Cluster expansion of a lattice gas on the honeycomb lattice: how to share the energy among clusters

The infinite honeycomb lattice consists of the integer points (x, y) with x − y not divisible by 3, with metric R² = x² + xy + y². Each site has an occupation n = 0 or 1, and H = Σ V nᵢnⱼ + Σ W nᵢnⱼnₖ − Σ μ nᵢ, counting each pair once, with couplings labelled by symmetry class. W₁ acts on every image of the triangle (1,0), (2,0), (0,1) (3 per site). W₂ acts on every image of the right triangle (−1,0), (1,0), (0,1) (6 per site).

class | R² | example | pairs per site
1 | 1 | (1,0) to (0,1) | 3/2
2 | 3 | (2,0) to (0,1) | 3
3 | 4 | (−1,0) to (1,0) | 3/2

Bound the ground-state energy per site, E₀, for (V₁, V₂, V₃, W₁, W₂, μ) = (6, 5, 2, −3, 1, 36), (4, 1, −1, 1, 1, 21) and (5, 1, 1, 1, −1, 15).

Lower bounds given as decimals are rounded down. Gaps come from the printed bounds.

With spatial averages θ = ⟨n⟩, P = ⟨nᵢnⱼ⟩ and T = ⟨nᵢnⱼnₖ⟩, the energy per site is E = (3/2)V₁P₁ + 3V₂P₂ + (3/2)V₃P₃ + 3W₁T₁ + 6W₂T₂ − μθ. If a cluster's energy ε averages to E over its symmetry images, then E₀ ≥ min ε. Equal shares divide each coefficient by the number of such terms in the cluster. Optimized shares, from a linear program, move weight between terms that are congruent under the lattice's symmetries. Consistent marginals also allow differences of congruent products that are not in H, which average to zero too. Every bound is checked exactly on all states. The clusters need not be nested, and a site's letter also stands for its value.

sites | cluster | terms in θ, P₁, P₂, P₃, T₁, T₂ | states up to symmetry
6 | a (1,0), b (2,0), c (0,1), d (2,1), e (0,2), f (1,2) | 6, 6, 6, 3, 6, 12 | 13
7 | a (3,−2), b (1,−1), c (−1,0), d (1,0), e (2,0), f (0,1), g (1,2) | 7, 3, 9, 3, 3, 6 | 40
8 | a (1,0), b (2,0), c (−1,1), d (0,1), e (2,1), f (3,1), g (0,2), k (1,2) | 8, 8, 10, 3, 10, 12 | 88
10 | a (0,−1), b (1,−1), c (−1,0), d (1,0), e (2,0), f (−1,1), g (0,1), k (2,1), l (0,2), m (1,2) | 10, 11, 14, 6, 14, 24 | 288
12 | a (0,−2), b (2,−2), c (0,−1), d (1,−1), e (−2,0), f (−1,0), g (1,0), k (2,0), l (−1,1), m (0,1), o (−2,2), p (0,2) | 12, 12, 18, 9, 18, 24 | 430

The 7-site cluster can be checked by hand. The table below lists its states up to symmetry, with their sums of the terms in θ, P₁, P₂, P₃, T₁, T₂, and their energies.
For (6, 5, 2, −3, 1, 36), equal shares for (θ, P₁, P₂, P₃, T₁, T₂) are (−36/7, 3, 5/3, 1, −3, 1), which gives ε₁ ≥ −123/7. Adding (15/7)(a + c + g) − (6/7)(b + e + f) − (27/7)d − (7/6)(ab + ae + bc + cf + eg + fg) + (7/3)(be + bf + ef), which averages to 0, gives ε₁′ ≥ −15.
For (4, 1, −1, 1, 1, 21), equal shares are (−3, 2, 1/3, −1/2, 1, 1), which gives ε₂ ≥ −15. Adding (5/2)(a + c + g) − (b + e + f) − (9/2)d − (1/12)(ab + ae + bc + cf + eg + fg) + (1/6)(be + bf + ef), which averages to 0, gives ε₂′ ≥ −21/2.
For (5, 1, 1, 1, −1, 15), equal shares are (−15/7, 5/2, 1/3, 1/2, 1, −1), which gives ε₃ ≥ −69/7. Adding (31/21)(a + c + g) − (95/168)(b + e + f) − (153/56)d, which averages to 0, gives ε₃′ ≥ −57/8.

abcdefg | sums of its terms | 21ε₁ | 2ε₁′ | 6ε₂ | 4ε₂′ | 42ε₃ | 24ε₃′
0000000 | 0, 0, 0, 0, 0, 0 | 0 | 0 | 0 | 0 | 0 | 0
0000001 | 1, 0, 0, 0, 0, 0 | −108 | −6 | −18 | −2 | −90 | −16
0000010 | 1, 0, 0, 0, 0, 0 | −108 | −12 | −18 | −16 | −90 | −65
0000011 | 2, 0, 1, 0, 0, 0 | −181 | −17 | −34 | −17 | −166 | −73
0000110 | 2, 0, 1, 0, 0, 0 | −181 | −16 | −34 | −30 | −166 | −122
0000111 | 3, 0, 3, 0, 0, 0 | −219 | −20 | −48 | −30 | −228 | −122
0001000 | 1, 0, 0, 0, 0, 0 | −108 | −18 | −18 | −30 | −90 | −117
0001001 | 2, 0, 0, 1, 0, 0 | −195 | −22 | −39 | −34 | −159 | −121
0001010 | 2, 1, 0, 0, 0, 0 | −153 | −24 | −24 | −38 | −75 | −122
0001011 | 3, 1, 1, 1, 0, 1 | −184 | −25 | −37 | −37 | −172 | −142
0001110 | 3, 2, 1, 0, 1, 0 | −226 | −28 | −22 | −40 | −4 | −95
0001111 | 4, 2, 3, 1, 1, 2 | −201 | −26 | −27 | −34 | −129 | −131
0010001 | 2, 0, 0, 0, 0, 0 | −216 | −12 | −36 | −4 | −180 | −32
0010011 | 3, 0, 2, 0, 0, 0 | −254 | −22 | −50 | −18 | −242 | −81
0010100 | 2, 0, 0, 0, 0, 0 | −216 | −18 | −36 | −18 | −180 | −81
0010101 | 3, 0, 1, 0, 0, 0 | −289 | −23 | −52 | −19 | −256 | −89
0010110 | 3, 0, 2, 0, 0, 0 | −254 | −21 | −50 | −31 | −242 | −130
0010111 | 4, 0, 4, 0, 0, 0 | −292 | −25 | −64 | −31 | −304 | −130
0011001 | 3, 0, 0, 2, 0, 0 | −282 | −26 | −60 | −38 | −228 | −125
0011011 | 4, 1, 2, 2, 0, 2 | −215 | −26 | −50 | −36 | −269 | −162
0011100 | 3, 1, 0, 1, 0, 0 | −240 | −28 | −45 | −42 | −144 | −126
0011101 | 4, 1, 1, 2, 0, 1 | −271 | −29 | −58 | −41 | −241 | −146
0011110 | 4, 2, 2, 1, 1, 1 | −257 | −29 | −35 | −39 | −101 | −115
0011111 | 5, 2, 4, 2, 1, 3 | −232 | −27 | −40 | −33 | −226 | −151
0100110 | 3, 0, 3, 0, 0, 0 | −219 | −12 | −48 | −42 | −228 | −171
0100111 | 4, 0, 5, 0, 0, 0 | −257 | −16 | −62 | −42 | −290 | −171
0101110 | 4, 3, 3, 0, 3, 0 | −327 | −30 | −12 | −36 | 123 | −36
0101111 | 5, 3, 5, 1, 3, 2 | −302 | −28 | −17 | −30 | −2 | −72
0110101 | 4, 0, 3, 0, 0, 0 | −327 | −26 | −66 | −32 | −318 | −138
0110111 | 5, 0, 7, 0, 0, 0 | −295 | −20 | −76 | −42 | −352 | −171
0111101 | 5, 2, 3, 2, 1, 2 | −288 | −30 | −48 | −38 | −198 | −135
0111111 | 6, 3, 7, 2, 3, 4 | −277 | −26 | −22 | −24 | −127 | −108
1010001 | 3, 0, 0, 0, 0, 0 | −324 | −18 | −54 | −6 | −270 | −48
1010011 | 4, 0, 2, 0, 0, 0 | −362 | −28 | −68 | −20 | −332 | −97
1010111 | 5, 0, 5, 0, 0, 0 | −365 | −30 | −80 | −32 | −380 | −138
1011001 | 4, 0, 0, 3, 0, 0 | −369 | −30 | −81 | −42 | −297 | −129
1011011 | 5, 1, 2, 3, 0, 2 | −302 | −30 | −71 | −40 | −338 | −166
1011111 | 6, 2, 5, 3, 1, 4 | −263 | −28 | −53 | −32 | −323 | −171
1110111 | 6, 0, 9, 0, 0, 0 | −333 | −24 | −90 | −42 | −414 | −171
1111111 | 7, 3, 9, 3, 3, 6 | −252 | −24 | −27 | −18 | −252 | −144

For (6, 5, 2, −3, 1, 36), take vacancies only at (−1,0), (0,1), (0,2), (1,3), with periods (3,−3), (3,3) (12-site cell). Its moments (θ, P₁, P₂, P₃, T₁, T₂) are (2/3, 4/9, 7/18, 1/3, 5/18, 1/6), so E₀ ≤ −44/3. The table gives a lowest state of each cluster under equal shares, and its lower bounds. Gaps, in brackets, are relative to the ordering energy (a uniformly random configuration’s energy minus this one’s), −93/8 + 44/3 = 73/24. Consistent marginals gain nothing over optimized shares on these clusters. An entry “same” repeats the bound to its left.

sites | lowest state | equal | optimized
6 | 001111 | −31/2 (27%) | same
7 | 1011001 | −123/7 (95%) | −15 (11%)
8 | 01101101 | −693/40 (87%) | −44/3
10 | 1110110111 | −18.034 (111%) | −44/3
12 | 011111010011 | −33/2 (60%) | −44/3

So E₀ = −44/3. On 7 sites equal shares pick 1011001, which, averaged over the cluster's symmetries, gives ⟨b⟩ = 0 but ⟨a⟩ = 1, although these are congruent.

For (4, 1, −1, 1, 1, 21), take vacancies only where x − y ≡ 1, 5 mod 9 (6-site cell). Its moments are (2/3, 1/3, 4/9, 4/9, 1/9, 2/9), so E₀ ≤ −29/3. Gaps, in brackets, are relative to the ordering energy, −15/2 + 29/3 = 13/6. Consistent marginals gain nothing over optimized shares on these clusters.

sites | lowest state | equal | optimized
6 | 011110 | −10 (15%) | same
7 | 1110111 | −15 (246%) | −21/2 (38%)
8 | 11100111 | −229/20 (82%) | −29/3
10 | 1110110111 | −10.885 (56%) | −29/3
12 | 110011110011 | −25/2 (131%) | −29/3

So E₀ = −29/3. On 7 sites equal shares pick 1110111, which gives ⟨d⟩ = 0 but ⟨a⟩ = 1.

For (5, 1, 1, 1, −1, 15), take vacancies only at (0,1), (2,1), with periods (2,2), (−2,4) (8-site 2×2 cell). Its moments are (3/4, 1/2, 1/2, 3/4, 1/4, 1/2), so E₀ ≤ −57/8. Gaps, in brackets, are relative to the ordering energy, −39/8 + 57/8 = 9/4. Consistent marginals gain nothing over optimized shares on these clusters.

sites | lowest state | equal | optimized
6 | 011110 | −15/2 (17%) | same
7 | 1110111 | −69/7 (121%) | −57/8
8 | 11100111 | −343/40 (64%) | −57/8
10 | 0111110011 | −80/11 (6.6%) | −57/8
12 | 110111010111 | −67/8 (56%) | −57/8

So E₀ = −57/8.

The linear programs for the two largest clusters took 0.1 s on 10 sites and 0.2 s on 12 sites.